Weighted clusters for the SU(3) Heisenberg model on the line graph of the Cairo pentagonal lattice, J = (1, 1, 1, 1)

SU(3) spins, each with three colours, sit on the infinite line graph of the Cairo pentagonal lattice (a site on each of its bonds, with two sites joined if those bonds meet). Its 2D cell has ten sites (A1 to A8, B1, B2), and B2(−1,0) is B2 shifted by (−1,0) cells. Each cell's 24 bonds form four symmetry classes:
class 1, J₁ = 1: A1–A5, A1–A8, A2–A3, A2–A6, A3–A4, A4–A6, A5–A7, A7–A8 (making squares)
class 2, J₂ = 1: A1–A7, A2–A4, A3–A6, A5–A8 (making dimers)
class 3, J₃ = 1: A1–B1, A2–B1, A3–B2(−1,0), A4–B1(0,−1), A5–B2, A6–B2, A7–B1(1,0), A8–B2(0,1) (making four-arm stars)
class 4, J₄ = 1: A1–A2, A3–A5(−1,0), A4–A7(−1,−1), A6–A8(0,−1) (making dimers)
H = Σ J Pᵢⱼ counts each bond once. Pᵢⱼ swaps two sites' colours. Bound the ground-state energy per site, e.

Bounds are rounded outwards (lower ones down, upper ones up). Unless stated otherwise, gaps and percentages come from the printed numbers.

Let p₁, p₂, p₃, p₄ be the means of ⟨P⟩ over each class. Then e = 0.8 p₁ + 0.4 p₂ + 0.8 p₃ + 0.4 p₄. The contents of Young diagrams with at most three rows show 4p₃ ≥ −2 on a four-arm star (B1, A1, A2, A4(0,1), A7(−1,0)) and 2p₁ + p₂ + p₃ + p₄ ≥ −2 on a five-arm star (A1, A2, A5, A7, A8, B1). Multiplying by 0.1 and 0.4 and summing gives e ≥ −1.0000.

Any state bounds e from above. These repeat a unit along the given cell vectors, perhaps with commuting or disjoint gates on top, so that interval arithmetic can evaluate them on the infinite lattice.
optimized unit | repeated by | e ≤
20 unentangled spins | (1,1) (1,−1) | 0.1334
two 10-site clusters | (1,1) (1,−1) | −0.4833
two 10-site clusters joined by six 3-site gates | (1,1) (1,−1) | −0.5514

For Anderson's cluster bound, spread one cell's total couplings, 8 for p₁, 4 for p₂, 8 for p₃ and 4 for p₄, over the matching terms in a cluster, to make an operator W. Averaged over its symmetry copies, ⟨W⟩ = 10e in the ground state, so e ≥ λ/10 for its lowest eigenvalue λ. The weights can be tuned, and other terms added with weights that cancel over equivalent places, since neither changes that average. These are four of 28 clusters tried with tuned weights, each the best trade-off of bound and simplicity in its size range, except III, picked as a weaker contrast:
I, A1 with its five neighbours and one further site: A1, A8, A5, A7, B1, A2, A4(0,1)
II, A1 with its five neighbours and three further sites: A1, A8, A5, A7, B1, A2, A4(0,1), A6(0,1), A7(−1,0)
III, a class-4 bond with five of its seven neighbours and two further sites: A1, A2, B1, A5, A6, A4, A7, A3(1,0), A8(0,−1)
IV, a pentagon with six of its seven neighbours: A1, A2, A6, B2, A5, A4, A7, A3, A8, A3(1,0), A8(0,−1)

The table has certified lower bounds on e, with the number of free weights in brackets. The gap is from a row's best bound to the best trial state's energy, relative to 1.3514, that state's depth below the infinite-temperature energy 0.8.
cluster | sites | bonds by class | equal weights | tuned weights | added pair terms | added three-site terms | gap | seconds
I | 7 | 4+2+3+1 | −1.3334 | −0.9299 (6) | −0.9299 (7) | −0.9144 (10) | 27% | 0.4
II | 9 | 5+2+4+3 | −1.1289 | −0.8921 (10) | −0.8795 (19) | −0.8643 (46) | 23% | 3
III | 9 | 4+2+2+3 | −1.4790 | −1.2718 (2) | −1.2711 (4) | −1.2592 (6) | 52% | 0.8
IV | 11 | 8+4+4+3 | −1.0546 | −0.8565 (6) | −0.8507 (10) | not run | 22% | 8
On IV, tuned weights close 39% of the gap from −1.0546 and added pair terms 1.2%. The 7 sites of I beat the 9 of III by 0.3448.

Number the sites of IV from 1 to 11. Each row's terms share its weight evenly.
for | terms | equal weight | mean in a ground state of that W | tuned weight
p₁ | 1–5, 2–3 | 2 | 0.355 | 3.25
p₁ | 1–9, 2–8 | 2 | −0.897 | 1.44
p₁ | 3–6, 5–7 | 2 | 0.299 | 2.36
p₁ | 6–8, 7–9 | 2 | −1.000 | 0.95
p₂ | 1–7, 2–6 | 2 | −0.897 | 1.49
p₂ | 3–8, 5–9 | 2 | 0.299 | 2.51
p₃ | 3–4, 4–5 | 4 | −0.497 | 5.43
p₃ | 4–10, 4–11 | 4 | −0.502 | 2.57
p₄ | 1–2 | 4/3 | −0.167 | 1.54
p₄ | 3–11, 5–10 | 8/3 | −0.994 | 2.46
Equal weights let p₁ be −1.000 on 6–8 but 0.355 on the equivalent 1–5. Tuning gives these two terms the weights 0.48 and 1.6, and both means become −0.132 in a mixture of the tuned W's lowest states. For the Young diagrams [4,4,3], [5,3,3], [5,4,2], [6,3,2], [7,2,2], W's lowest levels are −8.5648, −8.5622, −8.1810, −7.8636, −6.7383, and no other sector goes below the least of them. With these rounded weights, interval Cholesky factorization proves W ≥ −8.5649, so e ≥ −0.8565.

That optimum still tells apart operators that the lattice makes equivalent. Added terms equalize the sets (a), (b) and (c) in turn, each the best of up to four tried, using three of the four further free weights.
set | added terms | mean just before its turn | weight
(a) | P on 3–5 | 0.333 | 0.375
(a) | P on 10–11 | 0.181 | −0.375
(b) | P on 1–8, 2–9 | 0.355 | −0.167
(b) | P on 1–10, 2–11 | 0.597 | 0.167
(c) | P on 1–6, 2–7 | 0.149 | −0.075
(c) | P on 8–11, 9–10 | 0.408 | 0.075
The ten earlier weights are now 3.266, 1.377, 2.524, 0.833, 1.359, 2.641, 5.408, 2.592, 1.463, 2.537. With this rounding, W ≥ −8.5092, so e ≥ −0.8510, a gain of 0.0055. With unrounded weights, the three steps bring 52%, 30% and 18% of the gain. The table's −0.8507 comes from a separate certificate, with all ten free weights tuned to seven decimals.

The best lower bound is the table's entry for IV with added pair terms, whose certificate isn't printed. So −0.8507 ≤ e ≤ −0.5514, which is 0.6848 to 0.9841 below the unentangled state's 0.1334. Diagonalizing 10 sites with periods (1,0) (0,1) gives an uncertified −0.6840.
uncertified mean | optimum of cluster IV | best trial state | difference × coefficient in e
p₁ | −0.1275 | −0.1720 | −0.0356
p₂ | −0.3042 | −0.1367 | 0.0670
p₃ | −0.4790 | −0.3013 | 0.1422
p₄ | −0.6093 | −0.2952 | 0.1256
The last column adds up to 0.2992, which differs from cluster IV's gap of 0.2993 owing to rounding.

Retuning cluster II, without added terms, at other values of J₂ gives these bounds, beside its uncertified means:
J₂ | e ≥ | p₁ | p₂ | p₃ | p₄
0.25 | −0.9303 | −0.37 | 0.39 | −0.47 | −0.76
0.5 | −0.8976 | −0.35 | 0.26 | −0.47 | −0.73
0.75 | −0.8795 | −0.32 | 0.10 | −0.48 | −0.69
1.25 | −0.9365 | −0.04 | −0.48 | −0.48 | −0.71
1.5 | −0.9870 | −0.02 | −0.53 | −0.48 | −0.68
2 | −1.1094 | 0.03 | −0.70 | −0.45 | −0.52